Proving the ground-state spin of a five-site piece of the triangular lattice as the repulsion varies

The sites, with one orbital each, lie on a triangular grid:

 1   2   3
   4   5

The seven nearest-neighbour bonds are 1–2–3, 4–5, 1–4, 2–4, 2–5 and 3–5. The Hamiltonian is H = −t Σ hᵢⱼ + Σ εᵢnᵢ + U Σ nᵢ↑nᵢ↓, where hᵢⱼ = Σσ (c†ᵢσ cⱼσ + h.c.) hops along a bond. Here t = −1, so energies are in units of |t|. The site energy εᵢ is −3 on sites 4 and 5, and 0 elsewhere.

E(S) is the finite model's lowest energy with four electrons and total spin S. Which spin is lowest at each point of 1.5 ≤ U ≤ 8?

Lower bounds are rounded down, intervals where the spin is proved are rounded inwards, and those that contain a crossing outwards. Percentages come from the printed intervals.

The one-electron levels are −4.236, −2.762, −1.363, 0.236 and 2.125, so four free electrons close a shell below a gap of 1.399. Values on a grid prove nothing in between, but each E is a minimum of functions linear in U, and so is concave. It therefore lies above the chord through any two lower bounds, between their points, and below the straight line ⟨H(U)⟩ of any one trial state, whose slope is that state's number of doubly occupied sites. The lower bounds below come from verified Cholesky factorizations (the numbers of multiplets are 50 for S = 0 and 45 for S = 1; 0.1 s in all), and the lines from the lowest state at each point, rounded upwards.

U | E(0) ≥ | line above E(0) | E(1) ≥ | line above E(1) | other spins ≥
1.5 | −11.7919 | −13.7581 + 1.3109U | −11.3475 | −12.5301 + 0.7885U | −8.1249
2.5 | −10.6261 | −13.1475 + 1.0086U | −10.5998 | −12.3542 + 0.7018U | −8.1249
2.6 | −10.5269 | −13.0634 + 0.9757U | −10.5301 | −12.3276 + 0.6914U | −8.1249
3 | −10.1632 | −12.6892 + 0.8421U | −10.2624 | −12.202 + 0.6466U | −8.1249
4 | −9.5211 | −11.1963 + 0.4189U | −9.6792 | −11.7446 + 0.5164U | −8.1249
5 | −9.2245 | −10.3406 + 0.2233U | −9.2321 | −11.1276 + 0.3792U | −8.1249
5.05 | −9.2135 | −10.3181 + 0.2188U | −9.2133 | −11.0949 + 0.3727U | −8.1249
6 | −9.0371 | −9.9901 + 0.1589U | −8.9138 | −10.4902 + 0.2628U | −8.1249
8 | −8.7905 | −9.5577 + 0.096U | −8.5447 | −9.5485 + 0.1255U | −8.1249

The lines above E(0) from U = 6 and 8 meet at U ≈ 6.8744, at a height of −8.8978. The nearest rival chord, under E(1), is at −8.7524 there and clears both ends too, so S = 0 on that whole interval. Between U = 1.5 and 2.5, the chord under E(1) minus the line −13.7581 + 1.3109U above E(0) goes from 0.44425 to −0.11895, which gives S = 0 from 1.5 up to 2.288. Between U = 2.6 and 2.5, the chord under E(0) minus the line −12.3276 + 0.6914U above E(1) goes from 0.00306 to −0.0270, which gives S = 1 from 2.6 down to 2.590. The points were chosen one at a time, each near the middle of a long stretch that was still open. Using every interval's chords and the lines from its two ends, they decide this much:

point added | proved | share of the range left open
1.5 and 8 | S = 0 on (1.5, 2) and (7.27, 8) | 81%
4 | S = 0 on (1.5, 2.19) and (6.7, 8); S = 1 on (3.6, 4.47) | 56%
6 | S = 0 on (1.5, 2.19) and (5.46, 8); S = 1 on (3.6, 4.57) | 35%
3 | S = 0 on (1.5, 2.25) and (5.46, 8); S = 1 on (2.78, 4.57) | 22%
5 | S = 0 on (1.5, 2.25) and (5.09, 8); S = 1 on (2.78, 5.03) | 9.1%
2.5 | S = 0 on (1.5, 2.578) and (5.085, 8); S = 1 on (2.618, 5.037) | 1.4%
5.05 | S = 0 on (1.5, 2.578) and (5.052, 8); S = 1 on (2.618, 5.045) | 0.72%
2.6 | S = 0 on (1.5, 2.587) and (5.052, 8); S = 1 on (2.59, 5.045) | 0.15%

The singlet and the triplet cross somewhere in 2.587 ≤ U ≤ 2.590. At U = 2.6 their lines' slopes are 0.9757 and 0.6914, so raising U favours the triplet. The triplet and the singlet cross somewhere in 5.045 ≤ U ≤ 5.052. At U = 5.05 their lines' slopes are 0.3727 and 0.2188, so raising U favours the singlet.